Cluster expansion of a lattice gas on the stretched triangular lattice: how to share the energy among clusters

The infinite stretched triangular lattice consists of the integer points (x, y) with x + y even, with metric R² = x² + 5y². Each site has an occupation n = 0 or 1, and H = Σ V nᵢnⱼ + Σ W nᵢnⱼnₖ + Σ Y nᵢnⱼnₖnₗ − Σ μ nᵢ, counting each pair once, with couplings labelled by symmetry class. W acts on every image of the triangle (0,0), (2,0), (1,1) (2 per site). Y acts on every image of the parallelogram (0,0), (2,0), (−1,1), (1,1) (2 per site).

class | R² | example | pairs per site
1 | 4 | (0,0) to (2,0) | 1
2 | 6 | (0,0) to (1,1) | 2
4 | 16 | (0,0) to (4,0) | 1

Bound the ground-state energy per site, E₀, for (V₁, V₂, V₄, W, Y, μ) = (6, 2, 3, 2, 1, 11), (4, 2, −1, −1, 1, 2) and (4, 2, 1, 1, 1, 11).

With spatial averages θ = ⟨n⟩, P = ⟨nᵢnⱼ⟩, T = ⟨nᵢnⱼnₖ⟩ and U = ⟨nᵢnⱼnₖnₗ⟩, the energy per site is E = V₁P₁ + 2V₂P₂ + V₄P₄ + 2WT + 2YU − μθ. If a cluster's energy ε averages to E over its symmetry images, then E₀ ≥ min ε. Equal shares divide each coefficient by the number of such terms in the cluster. Optimized shares, from a linear program, move weight between terms that are congruent under the lattice's symmetries. Consistent marginals also allow differences of congruent products that are not in H, which average to zero too. Every bound is checked exactly on all states. The clusters need not be nested, and a site's letter also stands for its value.

sites | cluster | terms in θ, P₁, P₂, P₄, T, U | states up to symmetry
5 | a (−2,0), b (0,0), c (2,0), d (−1,1), e (1,1) | 5, 3, 4, 1, 3, 2 | 20
8 | a (−2,0), b (0,0), c (2,0), d (−1,1), e (1,1), f (−2,2), g (0,2), k (2,2) | 8, 5, 8, 2, 6, 4 | 84
10 | a (−2,0), b (0,0), c (2,0), d (−3,1), e (−1,1), f (1,1), g (3,1), k (−2,2), l (0,2), m (2,2) | 10, 7, 12, 4, 10, 8 | 312
11 | a (−2,0), b (0,0), c (2,0), d (4,0), e (−1,1), f (1,1), g (3,1), k (−2,2), l (0,2), m (2,2), o (4,2) | 11, 8, 12, 5, 10, 8 | 576

The 5-site cluster can be checked by hand. The table below lists its states up to symmetry, with their sums of the terms in θ, P₁, P₂, P₄, T, U, and their energies.
For (6, 2, 3, 2, 1, 11), equal shares for (θ, P₁, P₂, P₄, T, U) are (−11/5, 2, 1, 3, 4/3, 1), which gives ε₁ ≥ −22/5. Adding (11/15)(d + e) − (22/15)b − (2/5)de + (1/5)(ab + bc) − (7/15)(ad + ce) + (7/15)(bd + be), which averages to 0, gives ε₁′ ≥ −11/3.
For (4, 2, −1, −1, 1, 2), equal shares are (−2/5, 4/3, 1, −1, −2/3, 1), which gives ε₂ ≥ −9/5. Adding −(7/20)(d + e) + (21/40)(a + c) − (7/20)b, which averages to 0, gives ε₂′ ≥ −3/4.
For (4, 2, 1, 1, 1, 11), equal shares are (−11/5, 4/3, 1, 1, 2/3, 1), which gives ε₃ ≥ −23/5. Adding −(2/15)(d + e) + (1/5)(a + c) − (2/15)b, which averages to 0, gives ε₃′ ≥ −13/3.

abcde | sums of its terms | 15ε₁ | 15ε₁′ | 15ε₂ | 24ε₂′ | 15ε₃ | 3ε₃′
00000 | 0, 0, 0, 0, 0, 0 | 0 | 0 | 0 | 0 | 0 | 0
00001 | 1, 0, 0, 0, 0, 0 | −33 | −22 | −6 | −18 | −33 | −7
00011 | 2, 1, 0, 0, 0, 0 | −36 | −20 | 8 | −4 | −46 | −10
00100 | 1, 0, 0, 0, 0, 0 | −33 | −33 | −6 | 3 | −33 | −6
00101 | 2, 0, 1, 0, 0, 0 | −51 | −47 | 3 | 9 | −51 | −10
00110 | 2, 0, 0, 0, 0, 0 | −66 | −55 | −12 | −15 | −66 | −13
00111 | 3, 1, 1, 0, 0, 0 | −54 | −45 | 17 | 23 | −64 | −13
01000 | 1, 0, 0, 0, 0, 0 | −33 | −55 | −6 | −18 | −33 | −7
01001 | 2, 0, 1, 0, 0, 0 | −51 | −55 | 3 | −12 | −51 | −11
01011 | 3, 1, 2, 0, 1, 0 | −19 | −11 | 22 | 10 | −39 | −9
01100 | 2, 1, 0, 0, 0, 0 | −36 | −55 | 8 | 17 | −46 | −9
01101 | 3, 1, 2, 0, 1, 0 | −19 | −27 | 22 | 31 | −39 | −8
01110 | 3, 1, 1, 0, 0, 0 | −54 | −55 | 17 | 23 | −64 | −13
01111 | 4, 2, 3, 0, 2, 1 | 28 | 32 | 56 | 77 | −12 | −3
10100 | 2, 0, 0, 1, 0, 0 | −21 | −21 | −27 | −18 | −51 | −9
10101 | 3, 0, 1, 1, 0, 0 | −39 | −35 | −18 | −12 | −69 | −13
10111 | 4, 1, 2, 1, 0, 0 | −27 | −25 | 11 | 26 | −67 | −13
11100 | 3, 2, 0, 1, 0, 0 | 6 | −10 | 7 | 28 | −44 | −8
11101 | 4, 2, 2, 1, 1, 0 | 23 | 18 | 21 | 42 | −37 | −7
11111 | 5, 3, 4, 1, 3, 2 | 120 | 120 | 75 | 120 | 30 | 6

For (6, 2, 3, 2, 1, 11), take particles only where x ≡ 0 mod 3 (3-site cell). Its moments (θ, P₁, P₂, P₄, T, U) are (1/3, 0, 0, 0, 0, 0), so E₀ ≤ −11/3. The table gives a lowest state of each cluster under equal shares, and its lower bounds. Gaps, in brackets, are relative to the ordering energy (a uniformly random configuration’s energy minus this one’s), −13/8 + 11/3 = 49/24. Consistent marginals gain nothing over optimized shares on these clusters.

sites | lowest state | equal | optimized
5 | 00110 | −22/5 (36%) | −11/3
8 | 00110001 | −33/8 (22%) | −11/3
10 | 0101001010 | −22/5 (36%) | −11/3
11 | 10010101001 | −5 (65%) | −11/3

So E₀ = −11/3. On 5 sites equal shares pick 00110, which, averaged over the cluster's symmetries, gives ⟨b⟩ = 0 but ⟨d⟩ = 1/2, although these are congruent.

For (4, 2, −1, −1, 1, 2), take particles only at (0,0), with periods (4,0), (2,2) (4-site cell). Its moments are (1/4, 0, 0, 1/4, 0, 0), so E₀ ≤ −3/4. Gaps, in brackets, are relative to the ordering energy, 5/8 + 3/4 = 11/8. Consistent marginals gain nothing over optimized shares on these clusters.

sites | lowest state | equal | optimized
5 | 10100 | −9/5 (76%) | −3/4
8 | 10100101 | −2 (91%) | −3/4
10 | 1010000101 | −13/10 (40%) | −3/4
11 | 01010000101 | −62/55 (27%) | −3/4

So E₀ = −3/4. On 5 sites equal shares pick 10100, which gives ⟨a⟩ = 1 but ⟨d⟩ = 0.

For (4, 2, 1, 1, 1, 11), take vacancies only where x ≡ 0 mod 3 (3-site cell). Its moments are (2/3, 1/3, 1/3, 1/3, 0, 0), so E₀ ≤ −13/3. Gaps, in brackets, are relative to the ordering energy, −23/8 + 13/3 = 35/24. Consistent marginals gain nothing over optimized shares on these clusters.

sites | lowest state | equal | optimized
5 | 10101 | −23/5 (18%) | −13/3
8 | 10101101 | −39/8 (37%) | −13/3
10 | 0111001011 | −503/105 (31%) | −13/3
11 | 10010101001 | −5 (46%) | −13/3

So E₀ = −13/3.

The linear programs for the two largest clusters took 0.1 s on 10 sites and 0.2 s on 11 sites.